Lower bounds from spin-reflection positivity for a 10-site piece of the square lattice in the Hubbard model

The sites, with one orbital each, lie on a square grid:

 1   2   3   4
 5   6   7
 8   9  10

The 13 nearest-neighbour bonds are 1–2–3–4, 5–6–7, 8–9–10, 1–5, 2–6, 3–7, 5–8, 6–9 and 7–10. The Hamiltonian is H = −Σ tᵢⱼhᵢⱼ + U Σ nᵢ↑nᵢ↓, where hᵢⱼ = Σσ (c†ᵢσ cⱼσ + h.c.) hops along a bond. The hopping tᵢⱼ is 2 on 3–4, and 1 on the other bonds, with U = 6.

E(M) is the lowest energy of this finite lattice model with 10 electrons and Sᶻ = M, that is, with total spin at least M. We certify these energies and the spin gap.

Bounds are rounded outwards (lower ones down, upper ones up), unless marked ≈. Differences and percentages come from the printed numbers, and errors marked < are rounded up.

Sites 1, 3, 6, 8 and 10 form one sublattice, against five in the other, and we start from half the difference, M = 0. Exchange particles and holes for the down spins, with a sign on one sublattice. A state becomes a 252×252 matrix W, indexed by the occupations a of five up electrons and b of five down holes. H acts as L(W) = TW + WT + D∘W, where T is the spinless hopping, ∘ multiplies entries, and D(a, b) = 30 − 6a·b. The cross term is minus a Gram matrix.

Replacing a Hermitian W by |W| can't raise that term and changes no other, so some lowest state has W₀ ⪰ 0 (Lieb). If W ≻ 0 and L(W) ⪰ eW, then E(0) tr(W₀W) = tr(W₀L(W)) ≥ e tr(W₀W). This matrix form of Barta's bound needs only 252×252 factorizations for 63,504 amplitudes. The one-electron levels are ±2.987, ±2.116, ±1.414, ±0.775 and 0 (twice). W = 1 has L(W) = 2T, so the lowest five give e ≈ 2×(−7.292) = −14.584. The best determinant found gives −4.95252 and a converged Lanczos vector −6.13327. Errors below are measured from the latter, as shares of the correlation energy between the two, 1.18075.

The matrix exp(−βT) is a projected spin-density-wave state, and multiplying its entries by exp(−gD), a Gutzwiller factor, keeps it positive. With tr W² = 1 and δ = 10⁻⁷ added to the diagonal, the largest e and the Rayleigh quotient bracket E(0) (a dash is below −100):

β | g = 0 | g = 0.05 | g = 0.1 | g = 0.2 | g = 0.3
0.15 | [−9.6, −3.9] | [−10.6, −3.2] | [−11.5, −2.5] | [−12.8, −1.4] | [−13.6, −0.8]
0.3 | [−11.0, −5.25] | [−8.1, −4.9] | [−9.3, −4.2] | [−11.3, −2.7] | [−12.7, −1.5]
0.4 | [−29, −5.23] | [−7.4, −5.41] | [−8.2, −4.9] | [−10.5, −3.3] | [−12.2, −2.0]
0.7 | [–, −3.9] | [−23, −5.42] | [−7.3, −5.80] | [−9.1, −4.6] | [−11.1, −2.9]
1.5 | [–, −1.6] | [−46, −4.1] | [−17, −5.50] | [−9.9, −5.35] | [−10.5, −3.7]
3 | [–, −0.6] | [−58, −3.4] | [−27, −5.0] | [−14.3, −5.29] | [−12.1, −3.8]

The best lower bound here, at β = 0.7 and g = 0.1, errs by 99%, and the best upper bound, at the same point, by 28%. Lanczos vectors grown from W = 1 needn't be positive, so δ is tuned for their lower bounds.

steps | least eigenvalue of W | δ | E(0) ≥ | error | E(0) ≤ | error
4 | −0.009 | 0.03 | −7.83 | 144% | −5.351 | 66%
8 | −0.005 | 0.03 | −8.35 | 188% | −6.007 | 11%
12 | −0.002 | 0.03 | −9.65 | 298% | −6.111 | 1.9%
16 | 10⁻⁴ | 0.003 | −6.93 | 67% | −6.1314 | 0.16%
24 | 2×10⁻⁴ | 10⁻⁴ | −6.27 | 12% | −6.13326 | 0.00085%
32 | 3×10⁻⁴ | 10⁻⁵ | −6.1404 | 0.60% | −6.13327 | <0.0009%

After 89 Lanczos steps, W's eigenvalues begin 0.497, 0.497, 0.211, 0.211 and 0.200. With δ = 10⁻⁹ it proves −6.13328 ≤ E(0) ≤ −6.13327, in 0.3 s. Other sectors go the same way.

M | size of W | free electrons | E(M) ≥ | E(M) ≤ | E(M) − E(M − 1)
0 | 252 | −14.584 | −6.1333 | −6.1332 | –
1 | 210 | −14.584 | −5.8627 | −5.8626 | [0.2705, 0.2707]
2 | 120 | −13.034 | −5.2639 | −5.2638 | [0.5987, 0.5989]
3 | 45 | −10.206 | −4.2779 | −4.2778 | [0.9859, 0.9861]
4 | 10 | −5.974 | −2.4747 | −2.4746 | [1.8031, 1.8033]
5 | 1 | 0.000 | 0.0000 | 0.0000 | [2.4746, 2.4747]

So the ground state is a singlet, and the lowest state of higher spin is 0.2705 to 0.2707 above it, against 0.000 for free electrons.